Ground-state bootstrap of a soft mode with three components

On the whole of ℝ³, with ħ = 1, H = ½(p_x² + p_y² + p_z²) + V and
  V = 3(x² + y² + z²) + 0.25(x² + y² + z²)² + 3(x²y² + x²z² + y²z²) + 0.5xyz.
Bound the ground energy E₀ on both sides.

Bounds, including derived ones, are rounded outwards (lower ones down, upper ones up). Widths, growth factors and percentages come from the printed numbers, and keep two significant digits.

Expanded, V = 0.25x⁴ + 3.5x²y² + 3.5x²z² + 0.25y⁴ + 3.5y²z² + 0.25z⁴ + 0.5xyz + 3x² + 3y² + 3z². The ground state is invariant under (y, z) → (−y, −z), (x, z) → (−x, −z), (y, z) → (z, y) and (x, y) → (y, x). The partial derivatives of V are
  V_x = x³ + 7xy² + 7xz² + 0.5yz + 6x
  V_y = 7x²y + y³ + 7yz² + 0.5xz + 6y
  V_z = 7x²z + 7y²z + z³ + 0.5xy + 6z
Stationarity, ⟨[H, O]⟩ = 0, gives
  O = xp_x: ⟨p_x²⟩ = ⟨x⁴⟩ + 7⟨x²y²⟩ + 7⟨x²z²⟩ + 0.5⟨xyz⟩ + 6⟨x²⟩
So E₀ = ⟨ε⟩, with ε = 0.75x⁴ + 10.5x²y² + 10.5x²z² + 0.75y⁴ + 10.5y²z² + 0.75z⁴ + 1.25xyz + 6x² + 6y² + 6z².

Every state has ⟨O†O⟩ ≥ 0, and the ground state also has ⟨O†[H, O]⟩ ≥ 0, as O cannot lower its energy. For O = ∂_x + W, with a polynomial W, these are ⟨P⟩ ≥ 0 and ⟨N⟩ ≥ 0, where
  P = xV_x + W² − W_x, N = ½V_xx − 2WV_x + 0.5|∇W|², and likewise in the other variables.

From below:
  O = ∂_x + 2.6x + 0.1yz: P₁ = x⁴ + 7x²y² + 7x²z² + 0.01y²z² + 1.02xyz + 12.76x² − 2.6
  O = ∂_y + 2.6y + 0.1xz: P₂ = 7x²y² + 0.01x²z² + y⁴ + 7y²z² + 1.02xyz + 12.76y² − 2.6
  O = ∂_z + 2.6z + 0.1xy: P₃ = 0.01x²y² + 7x²z² + 7y²z² + z⁴ + 1.02xyz + 12.76z² − 2.6
  ε − 0.5P₁ − 0.5P₂ − 0.5P₃ = 0.25x⁴ + 3.495x²y² + 3.495x²z² + 0.25y⁴ + 3.495y²z² + 0.25z⁴ − 0.28xyz − 0.38x² − 0.38y² − 0.38z² + 3.9
This equals 3.74 + 3y²z² + 3x²y² + Σ vᵀGv, where the positive pivots of G's Gaussian elimination show that it is a sum of squares:
  v = (z², y², x², 1), G = [0.25, 0.2475, 0.2475, −0.19; 0.2475, 0.25, 0.2475, −0.194; 0.2475, 0.2475, 0.25, −0.19; −0.19, −0.194, −0.19, 0.16], pivots ≈ 0.25, 0.0050, 0.0037, 0.0083
  v = (xz, y), G = [3, −0.14; −0.14, 0.008], pivots ≈ 3.0, 0.0015
Hence E₀ ≥ 3.74.

From above:
  O = ∂_x + 3.2x: N₄ = −6.4x⁴ − 44.8x²y² − 44.8x²z² − 3.2xyz − 36.9x² + 3.5y² + 3.5z² + 8.12
  O = ∂_y + 3.2y: N₅ = −44.8x²y² − 6.4y⁴ − 44.8y²z² − 3.2xyz + 3.5x² − 36.9y² + 3.5z² + 8.12
  O = ∂_z + 3.2z: N₆ = −44.8x²z² − 44.8y²z² − 6.4z⁴ − 3.2xyz + 3.5x² + 3.5y² − 36.9z² + 8.12
  −ε − 0.18N₄ − 0.18N₅ − 0.18N₆ = 0.402x⁴ + 5.628x²y² + 5.628x²z² + 0.402y⁴ + 5.628y²z² + 0.402z⁴ + 0.478xyz − 0.618x² − 0.618y² − 0.618z² − 4.3848
This equals −4.65 + 4.85y²z² + 4.85x²y² + Σ vᵀGv:
  v = (z², y², x², 1), G = [0.402, 0.389, 0.379, −0.309; 0.389, 0.402, 0.389, −0.31615; 0.379, 0.389, 0.402, −0.309; −0.309, −0.31615, −0.309, 0.2652], pivots ≈ 0.40, 0.026, 0.025, 0.016
  v = (xz, y), G = [4.87, 0.239; 0.239, 0.0143], pivots ≈ 4.9, 0.0026
Hence E₀ ≤ 4.65.

Give weight 1 to x, y and z and weight 2 to each momentum. Both conditions, for all O up to a total weight, and stationarity, for products of two such O, form a semidefinite program in the moments. Its least and greatest ⟨H⟩ bound E₀, and its duals are checked exactly. The width between the bounds is relative to the zero-point energy, E₀ − min V ≈ 4.10.

constraints | free moments | lower | upper | width | seconds
⟨V⟩ with position moments only | 4 | −0.0001 | none | — | 0.02
weight 2, without ⟨O†[H, O]⟩ ≥ 0 | 4 | 3.76 | none | — | 0.03
weight 2 (13 operators) | 5 | 3.76 | 4.63 | 0.21 | 0.05
weight 3 (32 operators) | 12 | 4.09436 | 4.108 | 0.0033 | 0.1
weight 4 (71 operators) | 21 | 4.0950875 | 4.095150 | 1.5×10⁻⁵ | 0.3
weight 5 (140 operators) | 38 | 4.09509038 | 4.09509044 | 1.5×10⁻⁸ | 1

Trial states give E₀ ≤ 4.1038 (Hartree product) and E₀ ≤ 4.09509040 (24 oscillator states a variable). The bootstrap's upper bound passes the first at weight 4.

With constraints left out at weight 3, each bound's distance from the opposite end of the best interval, [4.09509038, 4.09509040], grows by the factor in brackets:

restriction | lower | upper
momenta appear in no product | 4.0917 (×4.6) | 4.46 (×28)
no O above weight 2 mixes three variables | 4.09436 (×1.0) | 4.108 (×1.0)
⟨O†O⟩ only without momenta | 2.27 (×2500) | 4.46 (×28)
⟨O†[H, O]⟩ ≥ 0 only to weight 2, stationarity kept | 3.76 (×460) | 4.63 (×41)
⟨O†O⟩ only to weight 2 | 3.76 (×460) | 4.63 (×41)

The same constraints bound other means. The further columns are uncertified.

mean of | certified at weight 3 | a loose optimum at weight 2, without ⟨O†[H, O]⟩ ≥ 0 | Hartree product state
x² | [0.1680, 0.1698] | 0.1949 | 0.17
x²y² | [0.0268, 0.0282] | 0 within 10⁻⁴ | 0.028
x⁴ | [0.0854, 0.0914] | 0.1139 | 0.084
p_x² | [1.4805, 1.4880] | 1.28 | 1.49

The loose optimum has ⟨x⁴⟩/⟨x²⟩² = 3.00, while the true ratio is in [2.96, 3.24]. The covariance of x² and y² is in [−0.0021, −0.00002], so they are anticorrelated. A Gaussian with variances 0.17, 0.17 and 0.17 gives E₀ ≤ 4.10436, above the best upper bound by 0.23% of the zero-point energy.